Delsarte–Yudin bounds for 64 quaternionic lines on ℍP² with the Coulomb repulsion 1/r

N = 64 lines in quaternionic 3-space act as classical particles. Unit vectors x and y have the distance r = √(1 − |⟨x,y⟩|²). The energy E sums 1/r over all 2016 pairs, and E₀ is its minimum.

Bounds are rounded outwards (lower ones down, upper ones up). Gaps come from the printed bounds.

With t = |⟨x,y⟩|², a pair has f(t) = 1/(1 − t)^(1/2). The zonal polynomials of ℍP² are P₁ = (3t − 1)/2, P₂ = (28t² − 21t + 3)/10, P₃ = (30t³ − 36t² + 12t − 1)/5, P₄ = (99t⁴ − 165t³ + 90t² − 18t + 1)/7, … By the addition theorem, each structure factor S_k = 1 + (1/32) Σ_pairs P_k(t) is a sum of squares. For h = Σ c_k P_k,
E = 2048 c₀ − 32 h(1) + Σ_pairs (f − h) + 32 Σ_(k≥1) c_k S_k,
so E₀ ≥ 2048 c₀ − 32 h(1) if h ≤ f and c₁, c₂, … ≥ 0.

Where should h touch f? The uniform moments are ⟨t^j⟩ = 1/3, 1/7, 1/14, 5/126, … If S₁ to S_m vanished, a particle's 63 partners would have Σ t^j = 64⟨t^j⟩ − 1 = 61/3, 57/7, 25/7, 97/63, … up to j = m. Rule m, the Gauss or Radau quadrature for these sums, puts w partners at each root t of a polynomial. As f's derivatives are nonnegative, its Hermite interpolant there is an h ≤ f. Each has c_k ≥ 0, and proves E₀ ≥ 32 Σ w f. The last column is the rule's own 1 + Σ w P_(m+1)(t), which no real configuration can make negative. All entries are calculated from the unrounded t and w.
m | polynomial | t (w) | f(t) | lower bound | S_(m+1)
1 | 189t − 61 | 0.323 (63) | 1.215 | 2449.7 | −4.4
2 | t(427t − 171) | 0 (12.23), 0.400 (50.77) | 1.000, 1.291 | 2489.6 | −1.9
3 | 1372t² − 819t + 87 | 0.138 (26.73), 0.459 (36.27) | 1.077, 1.359 | 2498.97 | 1.1
At m = 4, the rule has a root outside (0, 1). Rule 3 has S₅ = 1.8, S₆ = 0.53, S₇ = 0.83, S₈ = 1.3, S₉ = 0.95, and nothing negative up to k = 16, so by duality those degrees add nothing.

For an explicit h of degree 3, round the nodes to 0.15, 0.15, 0.45, 0.45 (doubled where h is tangent). Calculated unrounded and shown to 5 decimals, f's divided differences are
order 0: 1.08465, 1.08465, 1.3484, 1.3484
order 1: 0.63803, 0.87916, 1.22582
order 2: 0.80376, 1.15553
order 3: 1.17258
h = 1.08465 + 0.63803(t − 0.15) + 0.80376(t − 0.15)² + 1.17258(t − 0.15)²(t − 0.45)
= 0.99516 + 0.58159t − 0.07568t² + 1.17258t³
= 1.26197 + 0.74074 P₁ + 0.47551 P₂ + 0.19543 P₃.
Here f − h = (t − 0.15)²(t − 0.45)² f⁽⁴⁾(ξ)/24 ≥ 0, h(1) = 2.67365 and E₀ ≥ 2498.9.

The best of 592 numerical descents has, numerically, 64 inequivalent sites, with t from 0.008 to 0.555. Its verified energy gives 2498.97 ≤ E₀ ≤ 2499.99. Random positions average 2560.00, so the correlation energy (the amount that the upper bound saves) is 60.01. Relative to the correlation energy, the gap is 84% at degree 1, 17% at 2 and 1.7% at 3.

Of the remaining gap of 1.02, Σ (f − h) supplies 88.0% (all shares are uncertified, and from unrounded values). Here the trial's pairs are assigned to the relaxed optimum's nearest shell in t:
r | partners, relaxed | partners, trial | share of gap
0.736 | 36.3 | 36.09 | 52.1%
0.928 | 26.7 | 26.91 | 35.9%
The S_k supply 12.0%. Forbidding P_k at degree 3 adds the last column to the relative gap. A 0 means zero within the solvers' tolerance.
k | c_k | relaxed S_k | trial S_k | share of gap | loss
1 | 0.742 | 0 | 8.5×10⁻⁶ | under 0.1% | 605%
2 | 0.479 | 0 | 0.00046 | 0.7% | 82%
3 | 0.196 | 0 | 0.018 | 11.3% | 16%

No slack term can exceed the gap, so a ground state has every r ≥ 0.29 (by interval bounds on the last f − h; the trial's least is 0.667) and S₁ ≤ 1.02/(32c₁) ≤ 0.043.